Ising model on the rectangular lattice, with J₁, J₂, J₃, J₆ and J₇

The infinite rectangular lattice consists of the integer points (x, y), with metric R² = x² + 2y². Each site has a spin σ = ±1, and H = Σ J σᵢσⱼ, counting each pair once, with couplings labelled by symmetry class.

class | R² | example | pairs per site
1 | 1 | (0,0) to (1,0) | 1
2 | 2 | (0,0) to (0,1) | 1
3 | 3 | (0,0) to (1,1) | 2
6 | 8 | (0,0) to (0,2) | 1
7 | 9 | (0,0) to (1,2) | 2

Bound the ground-state energy per site, E₀, for (J₁, J₂, J₃, J₆, J₇) = (−5, 4, −3, 2, −1), (3, 1, −1, 1, −1), (−3, −1, 1, 1, −1), (−3, 1, −1, 1, 1) and (5, −1, −2, 1, 1).

With spatial averages C = ⟨σᵢσⱼ⟩, the energy per site is E = J₁C₁ + J₂C₂ + 2J₃C₃ + J₆C₆ + 2J₇C₇. An inequality that holds in every state of a small cluster can be averaged over all the cluster's symmetry images. That makes it a linear constraint on these moments in any configuration, periodic or not. Below, a, b, c, … are the values on a cluster's sites, in order, and brackets give the classes of their pairs. Each step adds a constraint that the last optimum violates, and minimizes E again. The steps were picked from a wider search, with the final certificate known.

For (−5, 4, −3, 2, −1), E = −5C₁ + 4C₂ − 6C₃ + 2C₆ − 2C₇. Term by term, E ≥ −19 at the moments (C₁, C₂, C₃, C₆, C₇) = (1, −1, 1, −1, 1).
On the right triangle a (0,0), b (1,0), c (0,1) [ab in class 1; ac in 2; bc in 3], ⟨(a−b+c)²⟩ = 3 − 2C₁ + 2C₂ − 2C₃ ≥ 1, as the sum is odd, so L₁ = 1 − C₁ + C₂ − C₃ ≥ 0. It was −2 at the last optimum; now linear programming gives E ≥ −11 at (1, 1, 1, −1, 1).
On the right triangle a (0,0), b (1,0), c (0,2) [ab in 1; ac in 6; bc in 7], (a−b+c)² ≥ 1 gives L₂ = 1 − C₁ + C₆ − C₇ ≥ 0. It was −2; now E ≥ −9 at (−1, −1, 1, −1, 1).
On (0,0), (1,1), (0,2) [ab, bc in 3; ac in 6], (a−b+c)² ≥ 1 gives L₃ = 1 − 2C₃ + C₆ ≥ 0. It was −2; now E ≥ −7 at (1, 1, 1, 1, 1).
The certificate is E + 7 = 4L₁ + L₂ + L₃ + (1 − C₇), in which no term is negative. From above, a search of periodic cells suggests σ = +1 everywhere. Per cell 0 of 1, 0 of 1, 0 of 2, 0 of 1 and 0 of 2 pairs are antiparallel, which matches the optimum, so E₀ = −7.
Relative to the ordering energy (a uniformly random configuration’s energy minus this one’s), 7, the gap went 171%, 57%, 29%, 0, and dropping one constraint reopens it to 114% (L₁), 29% (L₂) or 29% (L₃). For general couplings the multipliers are J₂ on L₁, −J₁ − J₂ on L₂, J₁ + J₂ + J₆ on L₃, −2J₁ − 3J₂ − 2J₃ − 2J₆ on (1 − C₃) and J₁ + J₂ − 2J₇ on (1 − C₇). Varying J₃ alone, the proof holds for J₃ ≤ −3.

For (3, 1, −1, 1, −1), E = 3C₁ + C₂ − 2C₃ + C₆ − 2C₇. With L₁ to L₃, E ≥ −7 at (−1, −1, 1, 1, 1).
On (0,0), (0,1), (1,2) [ab in 2; bc in 3; ac in 7], (a+b−c)² ≥ 1 gives L₄ = 1 + C₂ − C₃ − C₇ ≥ 0. It was −2; now E ≥ −6 at (−1, 0, 0, −1, 1).
The certificate is E + 6 = (1/2)L₃ + L₄ + 3(1 + C₁) + (1/2)(1 + C₆) + (1 − C₇). Take σ = −1 only where 2x + y ≡ 0, 1 mod 4 (4-site cell). Per cell 4 of 4, 2 of 4, 4 of 8, 4 of 4 and 0 of 8 pairs are antiparallel, which matches the optimum, so E₀ = −6.
Relative to the ordering energy, 6, the gap went 17%, 0, and dropping one constraint reopens it to 17% (L₃) or 17% (L₄). For general couplings the multipliers are (−J₂ − 2J₃)/2 on L₃, J₂ on L₄, J₁ on (1 + C₁), (J₂ + 2J₃ + 2J₆)/2 on (1 + C₆) and −J₂ − 2J₇ on (1 − C₇). Varying J₃ alone, the proof holds for −3/2 ≤ J₃ ≤ −1/2.

For (−3, −1, 1, 1, −1), E = −3C₁ − C₂ + 2C₃ + C₆ − 2C₇. With L₁ to L₄, E ≥ −7 at (1, 1, −1, 1, 1).
On the sites of L₄, (b+c−a)² ≥ 1 gives L₅ = 1 − C₂ + C₃ − C₇ ≥ 0. It was −2; now E ≥ −5 at (1, 1, −1, −1, −1).
The certificate is E + 5 = L₂ + L₅ + 2(1 − C₁) + (1 + C₃). Take σ = −1 only where y ≡ 0 mod 2 (2-site cell). Per cell 0 of 2, 2 of 2, 4 of 4, 0 of 2 and 0 of 4 pairs are antiparallel, and the moments are (1, −1, −1, 1, 1), so E₀ = −5.
Relative to the ordering energy, 5, the gap went 40%, 0, and dropping one constraint reopens it to 40% (L₂) or 40% (L₅). The simpler choice of σ = +1 everywhere has moments (1, 1, 1, 1, 1), so the certificate's nonzero term is 1 + C₃ = 2, and it lies 2 above the lower bound.

For (−3, 1, −1, 1, 1), E = −3C₁ + C₂ − 2C₃ + C₆ + 2C₇. With L₁ to L₅, E ≥ −6 at (1, 0, 0, −1, −1).
The certificate is E + 6 = L₁ + (1/2)L₃ + 2(1 − C₁) + (1/2)(1 + C₆) + 2(1 + C₇). Take σ = −1 only where y ≡ 0, 1 mod 4 (4-site cell). Per cell 0 of 4, 2 of 4, 4 of 8, 4 of 4 and 8 of 8 pairs are antiparallel, which matches the optimum, so E₀ = −6.
Relative to the ordering energy, 6, dropping one constraint reopens the gap to 17% (L₁) or 17% (L₃). As C₃ = −(1/2)L₃ + (1/2)(1 + C₆), any configuration within ε of E₀ has −ε ≤ C₃ ≤ ε.

For (5, −1, −2, 1, 1), E = 5C₁ − C₂ − 4C₃ + C₆ + 2C₇. With L₁ to L₅, E ≥ −11 at (−1, 1, 1, 1, −1).
On the sites of L₁, (a+b−c)² ≥ 1 gives L₆ = 1 + C₁ − C₂ − C₃ ≥ 0. It was −2; now E ≥ −9 at (−1, −1, 1, 1, −1).
The certificate is E + 9 = L₃ + L₆ + 4(1 + C₁) + (1 − C₃) + 2(1 + C₇). Take σ = −1 only where x + y ≡ 0 mod 2 (2-site cell). Per cell 2 of 2, 2 of 2, 0 of 4, 0 of 2 and 4 of 4 pairs are antiparallel, which matches the optimum, so E₀ = −9.
Relative to the ordering energy, 9, the gap went 22%, 0, and dropping one constraint reopens it to 22% (L₃) or 22% (L₆). The simpler choice of σ = +1 everywhere has moments (1, 1, 1, 1, 1), so the certificate's nonzero terms are 1 + C₁ = 2 and 1 + C₇ = 2, and it lies 4·2 + 2·2 = 12 above the lower bound.

The searches whose results were kept took under 0.01 s, with candidate clusters and inequalities already listed.